An electron and a repulsive charge in a spherical cavity with a harmonic potential: hypervirial bounds

In effective atomic units, H = −½∇² + 1/r + 0.00125r² acts in the 3D continuum region r < 5, with ψ = 0 at r = 5. Use moments of the density to locate E, the second level with ℓ = 0, and its force on the wall at r = R = 5, meaning −∂E/∂R at fixed potential. Levels are counted within that sector.

Bounds, including intermediate ones, are rounded outwards (lower ones down, upper ones up). Gaps come from the printed numbers.

With r = 5x and e = 50E, u = r × (radial function) obeys −u″ + Qu = eu, where Q = 10/x + (25/16)x². Let ∫u² dx = 1 and w = u′(1)². For g(0) = 0, the commutator with g∂ + ∂g gives ⟨Dg⟩ = g(1)w, where Dg = ½g‴ + 2(e − Q)g′ − Q′g. So
  g = x: w = 2e − 10⟨1/x⟩ − (25/4)⟨x²⟩
  g = x²: w = 4e⟨x⟩ − 30 − (75/8)⟨x³⟩
  g = x³: w = 6e⟨x²⟩ + 3 − 50⟨x⟩ − (25/2)⟨x⁴⟩
  g = x⁴: w = 8e⟨x³⟩ + 12⟨x⟩ − 70⟨x²⟩ − (125/8)⟨x⁵⟩
  g = x⁵: w = 10e⟨x⁴⟩ + 30⟨x²⟩ − 90⟨x³⟩ − (75/4)⟨x⁶⟩
  g = x⁶: w = 12e⟨x⁵⟩ + 60⟨x³⟩ − 110⟨x⁴⟩ − (175/8)⟨x⁷⟩
  g = x⁷: w = 14e⟨x⁶⟩ + 105⟨x⁴⟩ − 130⟨x⁵⟩ − 25⟨x⁸⟩
  g = x⁸: w = 16e⟨x⁷⟩ + 168⟨x⁵⟩ − 150⟨x⁶⟩ − (225/8)⟨x⁹⟩
If Dg > 0 inside and g(1) ≤ 0, the two sides have opposite signs, so no level has that e. Dg is linear in e, so checking two energies excludes all between. The windows below are placed knowing the levels, from local-energy bounds.

g = −3x² + 21x³ − 174x⁴ + 609x⁵ − 937x⁶ + 656x⁷ − 172x⁸ has g(1) = 0 and
  x·Dg = e(−12x² + 126x³ − 1392x⁴ + 6090x⁵ − 11244x⁶ + 9184x⁷ − 2752x⁸) + 153x − 3138x² + 30450x³ − (888015/8)x⁴ + (343375/2)x⁵ − (445829/4)x⁶ + (57525/4)x⁷ + (163975/8)x⁸ − 16400x⁹ + (9675/2)x¹⁰.
At e = 37 that is 153x − 3582x² + 35112x³ − (1300047/8)x⁴ + (794035/2)x⁵ − (2109941/4)x⁶ + (1416757/4)x⁷ − (650617/8)x⁸ − 16400x⁹ + (9675/2)x¹⁰, which stays above 0.38x on 0 < x < 1, coming closest near x = 0.53.
At e = 50 that is 153x − 3738x² + 36750x³ − (1444815/8)x⁴ + (952375/2)x⁵ − (2694629/4)x⁶ + (1894325/4)x⁷ − (936825/8)x⁸ − 16400x⁹ + (9675/2)x¹⁰, which stays above 1.4x on 0 < x < 1, coming closest near x = 0.31.
This excludes 37 ≤ e ≤ 50.

g = −5x² + 47x³ − 346x⁴ + 1334x⁵ − 2630x⁶ + 2741x⁷ − 1446x⁸ + 305x⁹ has g(1) = 0 and
  x·Dg = e(−20x² + 282x³ − 2768x⁴ + 13340x⁵ − 31560x⁶ + 38374x⁷ − 23136x⁸ + 5490x⁹) + 291x − 6502x² + 64240x³ − (2222505/8)x⁴ + (1153035/2)x⁵ − (2375407/4)x⁶ + (537495/2)x⁷ + (22725/4)x⁸ − 68525x⁹ + (162675/4)x¹⁰ − (38125/4)x¹¹.
At e = 52 that is 291x − 7542x² + 78904x³ − (3373993/8)x⁴ + (2540395/2)x⁵ − (8939887/4)x⁶ + (4528391/2)x⁷ − (4789563/4)x⁸ + 216955x⁹ + (162675/4)x¹⁰ − (38125/4)x¹¹, which stays above 0.45x on 0 < x < 1, coming closest near x = 0.36.
At e = 54 that is 291x − 7582x² + 79468x³ − (3418281/8)x⁴ + (2593755/2)x⁵ − (9192367/4)x⁶ + (4681887/2)x⁷ − (4974651/4)x⁸ + 227935x⁹ + (162675/4)x¹⁰ − (38125/4)x¹¹, which stays above 0.83x on 0 < x < 1, coming closest near x = 0.34.
This excludes 52 ≤ e ≤ 54.

Local-energy bounds show that the second level is the only one between e = 54 and 95, with the next Δ ≈ 54.1 higher. For each degree of g, linear programs extend chains of excluded windows inwards from those two values until the steps become small, each aimed part of the way to the known level and checked exactly. On what is left, any g with g(1) = 1 puts w between the extremes of Dg.
degree | new windows | e ≥ | e ≤ | gap/Δ | w ≥ | w ≤ | seconds
4 | 0 | 54 | 95 | 0.76 | – | – | 0.04
6 | 0 | 54 | 95 | 0.76 | – | – | 0.06
8 | 0 | 54 | 95 | 0.76 | – | – | 0.08
10 | 3 | 60 | 95 | 0.65 | – | – | 0.2
12 | 13 | 63.0 | 69.3 | 0.12 | 79 | 111 | 0.5
14 | 14 | 66.3 | 68.6 | 0.043 | 97 | 110 | 0.7
16 | 15 | 67.2 | 68.4 | 0.022 | 102.9 | 108.9 | 0.8
The best of these give 1.344 ≤ E ≤ 1.368, and the force w/(2R³) = w/250 lies between 0.411 and 0.436.

The eigenfunction has e ≈ 68.4, ⟨1/x⟩ ≈ 2.599, ⟨x⟩ ≈ 0.5152 and ⟨x²⟩ ≈ 0.3259 (uncertified), so the first relation reads w ≈ 136.8 − 26.0 − 2.0 ≈ 109.